Closed-walk bounds for the Kitaev model on a bond-depleted hyperkagome lattice, K = (1, 1, 1)

Spins 1/2, with their three Pauli matrices Γ, sit on an infinite hyperkagome lattice with 1/4 of its bonds removed. Its 3D cell has six sites (A1 to A3, B1 to B3), and B2(0,0,1) is B2 shifted by (0,0,1) cells. Each cell's nine bonds form three symmetry classes:
class 1, K₁ = 1: A1–B2, A2–B1, A3–B3 (making dimers)
class 2, K₂ = 1: B1–B2(0,0,1), B1–B3(−1,0,0), B2–B3(0,1,0) (making chains)
class 3, K₃ = 1: A1–A2, A1–A3, A2–A3 (making triangles)
A site uses a different Γ for each of its bonds in H = Σ K ΓᵢΓⱼ. Bound the ground-state energy per site, e, without assuming a flux sector.

Bounds are rounded outwards (lower ones down, upper ones up). Gaps come from the printed bounds.

Kitaev's mapping turns H into free Majorana fermions with conserved bond signs uᵢⱼ = −uⱼᵢ = ±1. For the best signs, e = −⟨|ε|⟩/2, averaged over the eigenvalues ε of Mᵢⱼ = iKuᵢⱼ. Row sums show |ε| ≤ 3. The moments μₙ = ⟨εⁿ⟩ count closed walks, and odd loops cancel against their reverses. Let w₁, w₂, w₃, w₄, w₅, w₆ be the mean product of iu around these loops, from −1 (π flux) to 1:
w₁: A1–A2–B1–B2(0,0,1)–B3(0,1,1)–B1(1,1,1)–A2(1,1,1)–A1(1,1,1)–B2(1,1,1)–B1(1,1,0)–B3(0,1,0)–B2, three dodecagons a cell
w₂: A1–A2–B1–B2(0,0,1)–A1(0,0,1)–A3(0,0,1)–B3(0,0,1)–B1(1,0,1)–A2(1,0,1)–A1(1,0,1)–B2(1,0,1)–B1(1,0,0)–B3–A3, three 14-site loops a cell
w₃: A1–A2–B1–B2(0,0,1)–B3(0,1,1)–B1(1,1,1)–A2(1,1,1)–A1(1,1,1)–A3(1,1,1)–B3(1,1,1)–B2(1,0,1)–B1(1,0,0)–B3–A3, three 14-site loops a cell
w₄: A1–A2–A3–B3–B1(1,0,0)–A2(1,0,0)–A1(1,0,0)–B2(1,0,0)–B1(1,0,−1)–B3(0,0,−1)–A3(0,0,−1)–A2(0,0,−1)–B1(0,0,−1)–B2, three 14-site loops a cell
w₅: A1–A3–B3–B1(1,0,0)–A2(1,0,0)–A3(1,0,0)–A1(1,0,0)–B2(1,0,0)–B1(1,0,−1)–B3(0,0,−1)–A3(0,0,−1)–A2(0,0,−1)–B1(0,0,−1)–B2, three 14-site loops a cell
w₆: A1–A3–A2–B1–B2(0,0,1)–B3(0,1,1)–A3(0,1,1)–A2(0,1,1)–A1(0,1,1)–B2(0,1,1)–B1(0,1,0)–A2(0,1,0)–A1(0,1,0)–A3(0,1,0)–B3(0,1,0)–B2, three 16-site loops a cell
With ΣK² = 3 at A1 and 3 at B1,
  μ₂ = 3
  μ₄ = 15
  μ₆ = 86
  μ₈ = 527
  μ₁₀ = 3363
  μ₁₂ = 22064 + 12w₁
  μ₁₄ = 147731 + 336w₁ + 14w₂ + 14w₃ + 14w₄ + 14w₅
  μ₁₆ = 1004703 + 5728w₁ + 432w₂ + 416w₃ + 432w₄ + 432w₅ + 16w₆

Cauchy–Schwarz gives e ≥ −√μ₂/2 ≥ −0.8661. An even polynomial that touches t = |ε| from above at 1 and 5/2 uses more:
  1475 + 2211t² − 272t⁴ + 16t⁶ − 3430t = (t − 1)²(2t − 5)²(59 + 28t + 4t²) ≥ 0.
Averaging gives 3430⟨|ε|⟩ ≤ 5404 for any flux. So e ≥ −193/245 > −0.7878.

For a trial sector, take u = 1 along each bond as listed, but −1 on A1–A2, repeated in every cell. Then w₁ = 1, w₂ = 1, w₃ = 1, w₄ = 1, w₅ = 1 and w₆ = −1, and this sector has μ₄ = 15 and μ₆ = 86. Hölder's inequality gives e ≤ −√(μ₂³/μ₄)/2 ≤ −0.6708, and polynomials under |ε| of degree 8, 12, 16, 20 and 32 give −0.7244, −0.7394, −0.7499, −0.7549 and −0.7598. An uncertified band sum is −0.7624.

Any even polynomial above |ε| on [0, 3] bounds e from below once every loop is given its worst flux. A linear program picks one of each degree, and Sturm's theorem checks it. The last two columns describe the uncertified optimum, and like the gap they use the loop relations.
degree | loop types | e ≥ | with loop relations | relative gap to −0.7598 | touches at t | w₁, w₂, w₃, w₄
2 | 0 | −0.8661 | −0.8661 | 14% | 1.7 | –
4 | 0 | −0.8204 | −0.8204 | 8.0% | 1.4, 3.0 | –
6 | 0 | −0.7873 | −0.7873 | 3.6% | 1.0, 2.4 | –
8 | 0 | −0.7804 | −0.7804 | 2.7% | 0.8, 2.3, 3.0 | –
10 | 0 | −0.7723 | −0.7723 | 1.6% | 0.7, 1.9, 2.6 | –
12 | 1 | −0.7705 | −0.7705 | 1.4% | 0.6, 1.8, 2.5, 3.0 | −1
14 | 5 | −0.7684 | −0.7679 | 1.1% | 0.5, 1.5, 2.2, 2.7 | −1, 1, 1, −1
16 | 6 | −0.7678 | −0.7672 | 0.97% | 0.5, 1.4, 2.1, 2.6, 3.0 | −1, 1, 1, −1
18 | 11 | −0.7669 | −0.7659 | 0.80% | 0.5, 1.2, 1.9, 2.4, 2.7 | −0.52, 1, 1, −0.52
20 | 32 | −0.7667 | −0.7654 | 0.74% | 0.4, 1.1, 1.8, 2.4, 2.7, 3.0 | −0.5, 1, 1, −0.5
Loops of types 1 and 2 merge into one of type 4, whose sign is their product. That relation requires −w₁ + w₂ + w₄ ≤ 1. Without the relations, the optimum at degree 14 has w₁ = −1, w₂ = 1 and w₄ = 1, which makes the left side 3.

The best lower bound is the table's entry for degree 20 with loop relations, from a separate polynomial that isn't printed. So −0.7654 ≤ e ≤ −0.7598. The 0.0056 between the bounds is too wide for this energy argument to fix the sign of w₁, w₂ or w₃. Only w₁, w₂ and w₃ were tested in this way.